LiHe₃⁸⁺ as an irregular cluster: a lower bound from the local energy of a combination of Slater functions

An electron moves around these fixed nuclei, with positions (x, y, z) in bohr:
  1: charge 3 at (−0.1, 0, 0.3)
  2: charge 2 at (−0.9, −0.7, −0.3)
  3: charge 2 at (−0.1, 1, −0.3)
  4: charge 2 at (1.1, −0.4, −0.2)
E is the ground-state energy. In atomic units, without the constant repulsion between the nuclei, H = −∇²/2 + V, where V is the sum over the nuclei of −(charge)/(distance from the nucleus). Write Δ for ∇².
A variational calculation with many Gaussians gives E ≈ −9.42 (computed). The task is to prove a lower bound without a basis set.

Terms that are alike share a coefficient, and are written as sums:
  Σ is over all the nuclei
  Σ_B is over nucleus 2
  Σ_K is over the pair (1, 3), 1.2 apart
  Σ_L is over the pair (1, 2), 1.2 apart
  Σ_M is over the pair (1, 4), 1.4 apart
  Σ_N is over the pair (3, 4), 1.8 apart
Inside a sum, a is the electron's distance from the first nucleus and b from the second. So |∇a| = 1 and Δa = 2/a, and c = ∇a·∇b is the cosine of the angle between the directions to the two nuclei. Also r² = x² + y² + z².

For a positive function P, which may have cusps but no kink across a surface, the local energy of φ = P is
  W = Hφ/φ = V − ΔP/(2P).
For any state ψ, integration by parts gives ⟨ψ|H − W|ψ⟩ = ∫|∇ψ − ψ∇φ/φ|²/2 ≥ 0, so E ≥ inf W (Barta's inequality). If P is a linear combination of fixed functions, W ≥ a given bound is one linear constraint on the coefficients for each point, so the best bound comes from linear programs, and needs no integrals. Only a few constraints are active. Adding a multiple of f to P changes W at the rate ((V − W)f − Δf/2)/P. The sum of these rates, weighted by the active constraints' Lagrange multipliers, is the rate at which the best bound starts to change, so it gives the coefficient's sign. The exception is an f that outgrows P far away, as a negative coefficient would then make P negative. Limits are for ε → 0⁺. Where W diverges, the constraint is that its leading coefficient is not negative, and the rates are those of that coefficient. The rates use the printed coefficients. Multipliers and optimized values are only computed. The multipliers add up to 1, apart from those where W diverges, and negligible ones are left out. “Proved” means that P > 0 and W ≥ the bound were verified for all configurations by interval arithmetic on boxes, with 1/r as a coordinate far away, and with each pole bounded through its coefficient. Proved bounds are rounded down, and the gaps and their percentages come from the bounds and E as printed.

Far away, W tends to −k²/2 if P falls off as exp(−kr), so the bound can only approach E if k ≤ √(−2E) ≈ 4.34. Start with equal orbitals on all the nuclei, P = Σ(exp(−4a)). At a nucleus, W has a pole with coefficient 4/P minus the charge. For one nucleus of each kind:
  nucleus 1: P ≈ 1.021, coefficient 0.918
  nucleus 2: P ≈ 1.008, coefficient 1.968
  nucleus 3: P ≈ 1.011, coefficient 1.956
  nucleus 4: P ≈ 1.005, coefficient 1.980
No pole is negative, and E ≥ −12.9 is proved, which leaves a gap of 3.5 to the computed E. W is lowest at (0.28, 0.14, −0.28), 0.71 from nucleus 1, which is constraint (1).

Each new term comes from a scan of simple ones, with exponents and constants sized from the variational calculation. Every candidate in turn is added, with all the coefficients roughly optimized, and is set aside if that fails or makes them very large. One of the rest is picked by how close its bound comes to the computed E, with a penalty for a long formula. The other candidates shown are sampled afterwards, favouring those that gain, but leaving out any that beat it or nearly tie. Pairs of the candidates shown are tried too, though some may be skipped. A pair is kept only if it looks clearly better than those tried that include the term picked and have no tiny coefficient. These tries are reported only when they are adopted.

Round 1. About 170 candidates are tried for a term βf, including these:
  f = exp(−4√(0.5 + r²)), Δf = (16r²/(0.5 + r²) + 4r²/((0.5 + r²)√(0.5 + r²)) − 12/√(0.5 + r²)) exp(−4√(0.5 + r²)).
  f = Σ_K(exp(−0.8a − 3.2b)), Δf = Σ_K((−1.6/a − 6.4/b + 0.64(17 + 8c)) exp(−0.8a − 3.2b)).
  f = Σ_L((a + b)² exp(−2a − 2b)), Δf = Σ_L((4(a + b)/a − 4(a + b)²/a + 4(a + b)/b − 4(a + b)²/b + 4(1 + c) − 16(1 + c)(a + b) + 8(1 + c)(a + b)²) exp(−2a − 2b)). It outgrows P far away, so β ≥ 0.
  f = Σ_N(exp(−3.2a − 0.8b)), Δf = Σ_N((−6.4/a − 1.6/b + 0.64(17 + 8c)) exp(−3.2a − 0.8b)).
  f = Σ_M(exp(−2a − 2b)/(a + b)), Δf = Σ_M((−4/(a(a + b)) − 4/(b(a + b)) + 8(1 + c)/(a + b) − 2/(a(a + b)²) − 2/(b(a + b)²) + 8(1 + c)/(a + b)² + 4(1 + c)/(a + b)³) exp(−2a − 2b)).
  f = Σ_L(exp(−4b)/(1 + a)), Δf = Σ_L((−8/(b(1 + a)) + 16/(1 + a) − 2/(a(1 + a)²) + 8c/(1 + a)² + 2/(1 + a)³) exp(−4b)).
With all the coefficients optimized again:
  f | rate at (1) | best β | bound
  exp(−4√(0.5 + r²)) | 2.7 | 5.5 | −11.1
  Σ_K(exp(−0.8a − 3.2b)) | 0.56 | 0.73 | −12.7
  Σ_L((a + b)² exp(−2a − 2b)) | 2.5 | 1.3 | −11.7
  Σ_N(exp(−3.2a − 0.8b)) | 0.85 | 0.82 | −12.7
  Σ_M(exp(−2a − 2b)/(a + b)) | 0.80 | 0.21 | −12.8
  Σ_L(exp(−4b)/(1 + a)) | −0.051 | no gain (meaning under about 1% of what is left to gain)
Keep exp(−4√(0.5 + r²)), so that P = Σ(exp(−4a)) + β exp(−4√(0.5 + r²)).
With β = 5.4, E ≥ −11.13 is proved, which leaves a gap of 1.7.
At the optimum, the active constraints are:
  (1) (−0.65, −0.37, 0.16), 0.62 from nucleus 2: multiplier 0.89
  (2) (−0.08, 0.01, 0.2), 0.10 from nucleus 1: multiplier 0.11

Round 2. About 170 candidates are tried for a term γf, including these:
  f = Σ_B(a exp(−10a)), Δf = Σ_B((2/a − 40 + 100a) exp(−10a)).
  f = x exp(−4√(0.5 + r²))/(0.5 + r²), Δf = (−20x/((0.5 + r²)√(0.5 + r²)) − 10x/(0.5 + r²)² + 16r²x/(0.5 + r²)² + 20r²x/((0.5 + r²)²√(0.5 + r²)) + 8r²x/(0.5 + r²)³) exp(−4√(0.5 + r²)).
  f = Σ_K((a − b)² exp(−2a − 2b)), Δf = Σ_K((4(a − b)/a − 4(a − b)²/a − 4(a − b)/b − 4(a − b)²/b + 4(1 − c) + 8(1 + c)(a − b)²) exp(−2a − 2b)).
  f = Σ_L(exp(−4a)/(1 + b)), Δf = Σ_L((−8/(a(1 + b)) + 16/(1 + b) − 2/(b(1 + b)²) + 8c/(1 + b)² + 2/(1 + b)³) exp(−4a)).
With all the coefficients optimized again:
  f | rates at (1), (2) | weighted sum | best γ | bound
  Σ_B(a exp(−10a)) | −0.10, −0.00046 | −0.089 | −5.3 | −10.92
  x exp(−4√(0.5 + r²))/(0.5 + r²) | −0.15, 0.023 | −0.13 | −1.9 | −10.92
  Σ_K((a − b)² exp(−2a − 2b)) | −0.015, 1.0 | 0.097 | 0.25 | −11.10
  Σ_L(exp(−4a)/(1 + b)) | 0.26, 2.6 | 0.52 | 1.1 | −10.88
Keep Σ_L(exp(−4a)/(1 + b)), so that P = Σ(exp(−4a)) + β exp(−4√(0.5 + r²)) + γ Σ_L(exp(−4a)/(1 + b)).
With γ = 1 and β = 7.8, E ≥ −10.9 is proved, which leaves a gap of 1.5.
At the optimum, the active constraints are:
  (1) (−0.23, 0.69, 0.17), 0.58 from nucleus 3: multiplier 0.85
  (2) (−0.02, 0.07, 0.24), 0.12 from nucleus 1: multiplier 0.15

Round 3. So far k = 4. Try other values in P = Σ(exp(−ka)) + β exp(−k√(0.5 + r²)) + γ Σ_L(exp(−ka)/(1 + b)), optimizing the coefficients for each:
  k = 3.1: −11.027
  k = 3.4: −10.707
  k = 3.7: −10.714
  k = 4: −10.877
  k = 4.3: −11.346
Keep k = 3.4, so that P = Σ(exp(−3.4a)) + β exp(−3.4√(0.5 + r²)) + γ Σ_L(exp(−3.4a)/(1 + b)).
With γ = 3 and β = 3, E ≥ −10.74 is proved, which leaves a gap of 1.3.
At the optimum, the active constraints are:
  (1) (−0.13, 0.56, 0.05), 0.56 from nucleus 3: multiplier 0.74
  (2) (−0.01, 0.09, 0.27), 0.13 from nucleus 1: multiplier 0.26

Round 4. About 160 candidates are tried for a term δf, including these:
  f = Σ_L(b exp(−3.4a)), Δf = Σ_L((2/b − 6.8b/a + 11.56b − 6.8c) exp(−3.4a)). It outgrows P far away, so δ ≥ 0.
  f = Σ_K(exp(−3.4a)/(1 + b)), Δf = Σ_K((−6.8/(a(1 + b)) + 11.56/(1 + b) − 2/(b(1 + b)²) + 6.8c/(1 + b)² + 2/(1 + b)³) exp(−3.4a)).
  f = z² exp(−6√(0.5 + r²)), Δf = (2 + 36r²z²/(0.5 + r²) + 6r²z²/((0.5 + r²)√(0.5 + r²)) − 42z²/√(0.5 + r²)) exp(−6√(0.5 + r²)).
  f = Σ_K(b exp(−3.4a)), Δf = Σ_K((2/b − 6.8b/a + 11.56b − 6.8c) exp(−3.4a)). It outgrows P far away, so δ ≥ 0.
  f = Σ_K(exp(−3.4a − 1.7b)), Δf = Σ_K((−6.8/a − 3.4/b + 2.89(5 + 4c)) exp(−3.4a − 1.7b)).
With all the coefficients optimized again:
  f | rates at (1), (2) | weighted sum | best δ | bound
  Σ_L(b exp(−3.4a)) | 0.15, 2.2 | 0.68 | 0.58 | −10.53
  Σ_K(exp(−3.4a)/(1 + b)) | 0.32, 0.76 | 0.43 | 2.3 | −10.17
  z² exp(−6√(0.5 + r²)) | −0.0072, −0.0028 | −0.0061 | −24 | −10.59
  Σ_K(b exp(−3.4a)) | −1.2, 0.045 | −0.88 | no gain
  Σ_K(exp(−3.4a − 1.7b)) | 0.56, 0.40 | 0.52 | 1.0 | −10.31
Keep Σ_K(exp(−3.4a)/(1 + b)), so that P = Σ(exp(−3.4a)) + β exp(−3.4√(0.5 + r²)) + γ Σ_L(exp(−3.4a)/(1 + b)) + δ Σ_K(exp(−3.4a)/(1 + b)).
With δ = 2, γ = 2 and β = 3.5, E ≥ −10.19 is proved, which leaves a gap of 0.77.

So far, P = Σ(exp(−3.4a)) + 3.5 exp(−3.4√(0.5 + r²)) + 2 Σ_L(exp(−3.4a)/(1 + b)) + 2 Σ_K(exp(−3.4a)/(1 + b))
gives E ≥ −10.19. The gap is 8.2% of the binding energy, −E.

The search went further. Those steps are left out, as each gained little or was not proved, but they did lead to a better bound. The best one proved is E ≥ −10.01, which leaves a gap of 0.59, and comes from
  P = Σ(exp(−3.4a)) + 6 exp(−3.4√(0.5 + r²)) + 4 Σ_L(exp(−3.4a)/(1 + b)) + 4 Σ_K(exp(−3.4a)/(1 + b)) + 50 Σ_M(exp(−5a − 5b)) − 14 exp(−6√(0.5 + r²)).